Glauber dynamics of the Ising ferromagnet on the checkerboard lattice

Every site of the checkerboard lattice (each site has 4 axial bonds and 2 diagonal bonds) has a spin + or −. A configuration's weight has a factor 10/9 per axial bond with equal spins and 6 per diagonal bond with equal spins. At rate 1 each site is redrawn given the rest. Bound the generator's least nonzero decay rate Δ, for all large periodic systems whose sides are multiples of 6 cells.

All bounds and ranges are rounded outwards (lower limits down, upper ones up).

Dobrushin's bound. A one-site difference between two coupled copies heals at rate 1. It spreads to a neighbour no faster than its influence, the total variation by which it changes that neighbour's law. So Δ ≥ 1 − Σ influence. Throughout, outside neighbours are treated as independent, even if shared or adjacent, which only adds cases. A site's law, as one neighbour (the partner) changes, with one row for each value of its odds:
other neighbours | odds +:− without the partner | P(+) if the partner is +, − | influence (decimals rounded up)
axial bond (largest only):
axial +++, diagonal +− | 1000:729 | 10000/16561, 100/181 | 0.0514
axial +++, diagonal −− | 250:6561 | 2500/61549, 25/754 | 0.0075
axial ++−, diagonal +− | 10:9 | 100/181, 1/2 | 19/362
axial ++−, diagonal −− | 5:162 | 25/754, 1/37 | 171/27898
axial +−−, diagonal ++ | 162:5 | 36/37, 729/754 | 171/27898
axial +−−, diagonal +− | 9:10 | 1/2, 81/181 | 19/362
axial −−−, diagonal ++ | 6561:250 | 729/754, 59049/61549 | 0.0075
axial −−−, diagonal +− | 729:1000 | 81/181, 6561/16561 | 0.0514
diagonal bond (largest only):
axial ++++, diagonal − | 5000:19683 | 10000/16561, 2500/61549 | 0.5633
axial +++−, diagonal + | 200:27 | 400/409, 100/181 | 0.4256
axial +++−, diagonal − | 50:243 | 100/181, 25/754 | 0.5194
axial ++−−, diagonal + | 6:1 | 36/37, 1/2 | 35/74
axial ++−−, diagonal − | 1:6 | 1/2, 1/37 | 35/74
axial +−−−, diagonal + | 243:50 | 729/754, 81/181 | 0.5194
axial +−−−, diagonal − | 27:200 | 81/181, 9/409 | 0.4256
axial −−−−, diagonal + | 19683:5000 | 59049/61549, 6561/16561 | 0.5633
With the largest influences rounded up, 1 − (4·19/362 + 2·0.5633) is about −0.34, so it fails.

Pairs. Minus the generator is a sum H of projectors hₓ = 1 − (conditional average over site x), which commute unless adjacent, so H² ≥ H + Σ{h,h′} over bonds. Also {h,h′} ≥ −c(h + h′), with c the two sites' maximal correlation given the rest. The largest distinct values:
bond | their odds without each other | joint weights | c²
axial | 10:9, 10:9 | [[100,81], [81,81]] | 1539²/(181·162·181·162) = 361/131044
diagonal | 5000:19683, 5000:19683 | [[25000000,16402500], [16402500,387420489]] | 0.3172
So the largest c on each bond equals the largest influence, and this gains nothing on Dobrushin.

Clusters. A semidefinite program shares the products in H² among the bonds and the connected sets of k sites, so that each set's Σb{h,h′} + Σah is ≥ 0 for every boundary. Then Δ ≥ 1 − Σa, summed over the sets that contain a site.
k | shapes | boundary cases | Δ ≥ (each a constant) | Δ ≥ (each a depends on the neighbours) | unknowns in the latter | seconds
2 | 2 | 133 | fails (≈ −0.34) | fails (≈ −0.15) | 44 | 0.09
3 | 4 | 2394 | fails (≈ −0.23) | fails (≈ −0.11) | 274 | 5

Upper bound. Δ ≤ ⟨H²⟩/⟨H⟩ for any test function. Take Σεₓuₓ, with u = 1, −1 on +, − and ε of one sign. With dₓ = hₓuₓ, the ratio is 1 + 2Σ_bonds Re(ε*ε′)⟨dd′⟩/Σ_sites |ε|²⟨d²⟩. Each average lies between its extremes over all boundary conditions of a surrounding patch:
patch | ⟨d²⟩ | ⟨dd′⟩ axial | ⟨dd′⟩ diagonal | Δ ≤
10 sites (0.02 s) | 0.124 to 0.635 | −0.0201 to −0.0009 | −0.234 to −0.056 | 0.818
14 sites (0.04 s) | 0.139 to 0.574 | −0.02 to −0.0009 | −0.233 to −0.056 | 0.799
20 sites (0.6 s) | 0.156 to 0.525 | −0.0154 to −0.0012 | −0.219 to −0.064 | 0.748
Per cell, the last is 1 + (−8·0.0012 − 4·0.064)/(2·0.525). So Δ ≤ 0.748, and none of these lower bounds is positive.